Onsager's bound for 36 ions in a round harmonic trap

36 classical point ions move in three dimensions: 20 of kind A (charge q = 1, stiffness s = 1), 2 of kind B (charge q = 1, stiffness s = 2), 8 of kind C (charge q = 1, stiffness s = 4) and 6 of kind D (charge q = 1, stiffness s = 8). A pair at distance r has the energy qq′/r, and the trap gives each particle qsρ²/2, where ρ is its distance from the centre. Enclose the lowest energy E₀.

Bounds are rounded outwards (lower ones down, upper ones up). Percentage gaps come from the printed bounds.

Onsager's idea is to smear each charge over a ball of radius a. By Newton's theorem that can only lower the repulsions, and it adds the self-energy 3q²/(5a). The result is a charged fluid, whose energy is convex in its density, so it can't lie below the fluid's equilibrium.

The fluid. A layer that encloses the charge y balances at ρ³ = y/s, and adds (3/2)(sy²)^(1/3) per unit charge, whose integral is 0.9(sy⁵)^(1/3). Stiffer kinds lie inside, with empty gaps between them.
kind | y | ρ | energy
D | 0 to 6 | 0 to 0.909 | 35.66
C | 6 to 14 | 1.145 to 1.518 | 87.88
B | 14 to 16 | 1.913 to 2 | 22.99
A | 16 to 36 | 2.52 to 3.302 | 261.81
The total is 408.34.

Smearing also raises a particle's trap energy by (3/10)qsa². The two costs are least at a³ = q/s, when the ball has the fluid's density, and then total 0.9q²/a. The table uses the unrounded a.
kind | a | cost each | cost in all
A | 1 | 0.9 | 18.00
B | 0.7937 | 1.13393 | 2.27
C | 0.63 | 1.42866 | 11.43
D | 0.5 | 1.8 | 10.80
Subtracting 42.50 gives E₀ ≥ 365.84.

The best of 300 numerical descents gives 365.84 ≤ E₀ ≤ 371.42. Its particles lie at these ρ:
kind | fluid | crystal | 2a | median distance to the nearest particle of any kind
A | 2.52–3.30 | 20 at 2.83–2.88 | 2.00 | 1.90
B | 1.91–2.00 | 2 at 1.92 | 1.59 | 1.31
C | 1.14–1.52 | 8 at 1.27 | 1.26 | 1.03
D | 0.00–0.91 | 6 at 0.61–0.63 | 1.00 | 0.87

Overlapping balls account for 0.2% of the gap (uncertified, from unrounded values): 24 CD pairs within 1.13, the closest at 1.03 (0.1%) and 12 DD pairs within 1.00, the closest at 0.87 (0.1%). The rest is the smeared crystal's energy above the fluid's. Relative to the correlation energy, 36.92, by which the crystal undercuts the 408.34 of the fluid, the gap is 15%. Other shapes, each at its best size, do no better:
smearing | lower bound | gap
hollow spheres | 363.72 | 21%
Gaussian clouds | 364.40 | 19%
balls of one radius, 0.702 | 362.19 | 25%

By the virial theorem the trap holds a third of E₀, so in any ground state its energy is between 121.94 and 123.81.